20 bosons in a tilted double well with attraction: bounds from sums of squares

20 bosons share two modes, with hopping 7.5, energy offset 10 and on-site interaction U = −1. S_z is half the population difference, and a constant is dropped. On the 21 states of S = 10, with [S_x, S_y] = iS_z,
H = −S_z² − 15 S_x + 10 S_z.
Bound the lowest eigenvalue E.

Bounds are rounded outwards (lower ones down, upper ones up). Gaps and percentages come from the printed numbers, unless stated otherwise.

A coherent state along the unit vector n has ⟨S_x²⟩ = 95 n_x² + 5, so ⟨H⟩ = −95 n_z² − 150 n_x + 100 n_z − 5. At n = (0.492, 0, −√0.757936), E ≤ −237.8634. At the unrounded minimum the curvatures of ⟨H⟩/S are 25.89 and 30.49, so harmonic fluctuations would lower its −237.86344 by (√30.49 − √25.89)²/4, to −237.91043 (uncertified). With m the projection on the unrounded best n, the states m = 9 and 8 lie 28.2 and 55.1 above m = 10, and |⟨10|H|8⟩| ≈ 1.67. Mixing m ≥ 8 gives E ≤ −237.91414, m ≥ 6 gives E ≤ −237.91482 and m ≥ 2 gives E ≤ −237.91483.

Berezin–Lieb. H is an integral over coherent-state projectors, which resolve the identity, of a function found by S_x → 11 n_x and S_x² → 11·11.5 n_x² − 5.5. So E is at least that function's minimum on the sphere. The function is −126.5 n_z² − 165 n_x + 110 n_z + 5.5. Adding 187.726 (n² − 1) and completing squares, E ≥ 5.5 − 187.726 − 82.5²/187.726 − 55²/61.226 ≥ −267.8895.

Real squares. Adding 1.54 times the Casimir S_x² + S_y² + S_z² = 110 gives H + 169.4 = 1.54 S_x² + 1.54 S_y² + 0.54 S_z² − 15 S_x + 10 S_z. Completing each square, E ≥ −169.4 − 7.5²/1.54 − 5²/0.54 ≥ −252.2223. Equality would need the sharp values S_x ≈ 4.87, S_y = 0 and S_z ≈ −9.26, against ΔS_x ΔS_y ≥ |⟨S_z⟩|/2 ≈ 4.63.

Complex squares are positive too, and bring in the commutators:
A = 1.4933 S_x − 1.4197 iS_y − 7.36695, A†A = 2.22994489 S_x² + 2.01554809 S_y² − 22.00213287 S_x + 2.12003801 S_z + 54.2719523025,
B = 0.4933 S_z − 0.2661 iS_y + 4.29015, B†B = 0.07080921 S_y² + 0.24334489 S_z² − 0.13126713 S_x + 4.23266199 S_z + 18.4053870225.
With 1.4933 times the Casimir,
H + 164.263 = 1.4933 S_x² + 1.4933 S_y² + 0.4933 S_z² − 15 S_x + 10 S_z = A†A/1.4933 + B†B/0.4933 + r S_y² − 7.36695²/1.4933 − 4.29015²/0.4933,
where r = 1.4933 − 1.4197²/1.4933 − 0.2661²/0.4933 ≈ 3.1×10⁻⁵ > 0. So E ≥ −164.263 − 7.36695²/1.4933 − 4.29015²/0.4933 ≥ −237.9174.

Diagonalization gives E ≤ −237.914834, which is about 0.0514 below the best coherent state's −237.86344. Gaps are shares of that 0.0514. The ground state's unrounded moments give ⟨A†A/1.4933⟩ ≈ 0.00037, ⟨B†B/0.4933⟩ ≈ 0.0020 and ⟨r S_y²⟩ ≈ 0.00014. The harmonic estimate is too high by 8.6%. The best sums of squares of polynomials of degree d in the spin give these bounds, beside the (uncertified) moments of their dual solutions. Each row has its own certificate, which isn't printed, so d = 1 can beat the rounded squares above.
d | operators | E ≥ | gap | ⟨S_x²⟩ | ⟨S_y²⟩ | ⟨S_z²⟩ | ⟨S_x⟩ | ⟨S_z⟩ | time
1 | 4 | −237.917235 | 4.7% | 28.47 | 4.57 | 76.96 | 4.93 | −8.70 | 20 ms
2 | 9 | −237.914835 | 0.0019% | 28.45 | 4.59 | 76.96 | 4.93 | −8.70 | 60 ms
exact | – | −237.914835 | – | 28.45 | 4.59 | 76.96 | 4.93 | −8.70 | –

For other spins, with the linear terms multiplied by S/10, the energy, that scale and each method's gap are below. The row S = 10 uses the figures above, and the others unrounded ones.
S | E ≤ | scale | Berezin–Lieb | real squares | d = 1 | d = 2
5/2 | −15.1343 | 0.0195 | 42094% | 17700% | 21% | ≤0.01%
5 | −59.8070 | 0.0295 | 52381% | 23938% | 9.6% | ≤0.01%
10 | −237.9148 | 0.0514 | 58316% | 27836% | 4.7% | 0.0019%
20 | −949.1639 | 0.0960 | 61464% | 29998% | 2.3% | ≤0.01%
40 | −3791.7887 | 0.186 | 63076% | 31134% | 1.2% | ≤0.01%